Anticommutation bounds for the Kitaev model on a 12-site fragment of the honeycomb lattice

With Pauli matrices X, Y, Z on 12 sites, H is the sum of
−XᵢXⱼ on i–j = 3–4, 5–6, 7–8, 10–12
−YᵢYⱼ on i–j = 2–6, 5–8, 7–9, 11–12
−ZᵢZⱼ on i–j = 1–3, 4–7, 8–10, 9–11
Bound its lowest eigenvalue E₀.

Bounds are rounded outwards (lower ones down, upper ones up). Percentages come from the printed bounds.

The 12 terms alone give E₀ ≥ −12×1 = −12. If strings P anticommute in pairs, (Σ cP)² = Σ c². Split H into such groups, and add up their minima:
  −X₃X₄ − Z₁Z₃ ≥ −√2
  −X₅X₆ − Y₂Y₆ ≥ −√2
  −X₇X₈ − Y₅Y₈ − Z₈Z₁₀ ≥ −√3
  −X₁₀X₁₂ − Y₁₁Y₁₂ ≥ −√2
  −Y₇Y₉ − Z₄Z₇ ≥ −√2
  −Z₉Z₁₁ ≥ −1
So E₀ ≥ −4×√2 − √3 − 1 ≥ −8.389.

Halving some terms between two groups does better:
  −X₃X₄ − Z₁Z₃ ≥ −√2
  −X₅X₆ − Y₂Y₆ ≥ −√2
  −0.5X₇X₈ − Y₅Y₈ − Z₈Z₁₀ ≥ −1.5
  −0.5X₇X₈ − Y₇Y₉ − Z₄Z₇ ≥ −1.5
  −X₁₀X₁₂ − 0.5Y₁₁Y₁₂ ≥ −√1.25
  −0.5Y₁₁Y₁₂ − Z₉Z₁₁ ≥ −√1.25
So E₀ ≥ −2×√2 − 2×1.5 − 2×√1.25 ≥ −8.065.

From above, take a stabilizer state with X₁₀X₁₂ = Y₂Y₆ = Y₅Y₈ = Z₁Z₃ = Z₄Z₇ = Z₉Z₁₁ = +1. The other 6 terms average 0, as each anticommutes with one of these (X₃X₄ with Z₁Z₃, X₅X₆ with Y₂Y₆, X₇X₈ with Y₅Y₈, Y₇Y₉ with Z₄Z₇, Y₁₁Y₁₂ with X₁₀X₁₂, Z₈Z₁₀ with X₁₀X₁₂). So E₀ ≤ −6×1 = −6.

A Lanczos vector on 4096 states certifies E₀ ≤ −7.55759. Relative to that upper bound, the groups are 6.7% off and the stabilizer state 21%. A moment bound minimizes ⟨H⟩ requiring only ⟨O†O⟩ ≥ 0, for O in the span of 1 and:
  the 36 single Paulis (12 moments after symmetry): no gain over −12
  the 12 terms, knowing only which anticommute (Lovász): E₀ ≥ −8.019, 6.1% off
  the terms, with their true products (64 moments): E₀ ≥ −8.019, 6.1% off
  + all strings on a site or bond (81 moments): E₀ ≥ −8.019, 6.1% off
  + products of touching terms (129 moments, 0.1 s): E₀ ≥ −7.592, 0.46% off
  + products of any two terms (413 moments, 0.3 s): E₀ ≥ −7.55760, <0.001% off

Uncertified means of each type of term:
term | Lovász | last relaxation | a ground state
XX | 0.643 | 0.567 | 0.567
YY | 0.652 | 0.639 | 0.639
ZZ | 0.709 | 0.683 | 0.683